An exciton in a square quantum well in a magnetic field

An electron and a hole with m_h/m_e = 3 lie between hard walls at z = 0 and 0.25. With p their relative momentum in the plane and r their distance, H = ½(p + A)² − 0.375∂²/∂z_e² − 0.125∂²/∂z_h² − 1/r, and A = 2.5(−y, x), in effective atomic units. In the continuum, enclose E, the lowest level with L_z = 0 that is even about the midplane, measured from 8π² + 2.5.

Bounds are rounded outwards (lower ones down, upper ones up), with the costs Δ rounded down, and θ and the lowest K up. Percentages come from the printed bounds, and the one after “at most” is rounded up.

With ρ the distance in the plane, 1/r ≤ 1/ρ, and dropping the diamagnetic term gives the two-dimensional level n = 1/2, E ≥ −2 − 2.5, the last term being B(L_z − 1)/2.

Subband n is sin(nπz/0.25). The next six pairs of electron and hole subbands of even parity, (1, 3), (2, 2), (1, 5), (2, 4), (3, 1) and (3, 3), cost 2, 3, 6, 6, 6 and 8 times 8π² more than the lowest, or at least Δ = 157, 236, 473, 473, 473 and 631. Hydrogen's ground state and the diamagnetic inequality give ⟨1/r⟩ ≤ √(2⟨K⟩) for the whole kinetic energy K. The ratio of that bound to K's excess over the threshold falls as K grows. So in the higher subbands it is greatest at their lowest K, about 240, where it's √480/157 ≤ θ = 0.14. So 0.86Δ is left after the attraction. Let V(ρ) be the elements of 1/r from the lowest subband, with V₁ the diagonal one. Keeping that subband alone, the planar well of depth V₁ bounds E from above. Completing a square with each higher subband's remaining cost gives the deeper well W = V₁ + ΣV²/(0.86Δ), which bounds it from below. The table shows three of the V. Its W sums five, unrounded, and charges the rest of the variance to the sixth Δ.
ρ | 1/ρ | V₁ | V to (1, 3) | V to (2, 2) | V to (1, 5) | variance of 1/r | W | 1.01/ρ − 0.35 + 3.125ρ²
0.01 | 100 | 32.1 | −6.7 | 13 | −0.14 | 650 | 34.1 | 101
0.02 | 50.0 | 24.1 | −4.2 | 7.9 | −0.13 | 180 | 24.7 | 50.2
0.03 | 33.3 | 19.7 | −2.9 | 5.4 | −0.12 | 69 | 19.9 | 33.3
0.05 | 20.0 | 14.5 | −1.6 | 2.9 | −0.099 | 17 | 14.6 | 19.9
0.08 | 12.5 | 10.4 | −0.78 | 1.4 | −0.069 | 3.5 | 10.4 | 12.3
0.1 | 10.0 | 8.75 | −0.52 | 0.92 | −0.053 | 1.5 | 8.76 | 9.78
0.2 | 5.00 | 4.78 | −0.11 | 0.19 | −0.016 | 0.062 | 4.79 | 4.83
0.4 | 2.50 | 2.47 | −0.017 | 0.029 | −0.0029 | 0.0015 | 2.47 | 2.68
0.6 | 1.67 | 1.66 | −0.0053 | 0.0090 | −9.5e-4 | 1.4e-4 | 1.66 | 2.46
1 | 1.00 | 0.998 | −0.0012 | 0.0020 | −2.1e-4 | 6.9e-6 | 0.998 | 3.79
The last column is proved to exceed W, so E ≥ −2.5 + 0.35 − 1.01²/(2·0.5²) ≥ −4.20. The mean squared separation along z is 0.0625·(1/6 − 1/π²) ≈ 0.00408, so far out V₁ ≈ 1/ρ − 0.00204/ρ³.

Fine staircases put V₁'s level between −3.0714 and −3.0665, so E ≤ −3.0665. All the V² add up to the variance of 1/r in the lowest subband, so W's sum can stop after a few terms, with the remainder charged to the next Δ:
terms | next Δ | lower | gap/binding | seconds
0 | 157 | −3.0940 | 0.90% | 0.4
1 | 236 | −3.0870 | 0.67% | 0.4
2 | 473 | −3.0821 | 0.51% | 0.4
3 | 473 | −3.0821 | 0.51% | 0.4
5 | 631 | −3.0811 | 0.48% | 0.5
So one subband misses at most 0.48% of the binding energy, which is taken at the upper bound. The staircases' own error is 34% of the last gap.

The one-subband state has ⟨ρ⟩ ≈ 0.416 and ⟨V₁⟩ ≈ 3.62, and ⟨V²⟩/Δ is 0.24/157 ≈ 0.0015 for (1, 3), 0.84/236 ≈ 0.0036 for (2, 2), 6.2e-4/473 ≈ 1.3e-6 for (1, 5), 0.083/473 ≈ 1.8e-4 for (2, 4) and 0.24/473 ≈ 5.1e-4 for (3, 1) (uncertified).

Scaling the width, with each E measured from its own subband:
width | θ | lower | upper | gap/binding
0.075 | 0.042 | −3.46517 | −3.46175 | 0.099%
0.15 | 0.084 | −3.27591 | −3.26861 | 0.22%
0.2 | 0.12 | −3.1722 | −3.1614 | 0.34%
0.25 | 0.14 | −3.0811 | −3.0665 | 0.48%
0.3 | 0.17 | −3.0003 | −2.9811 | 0.64%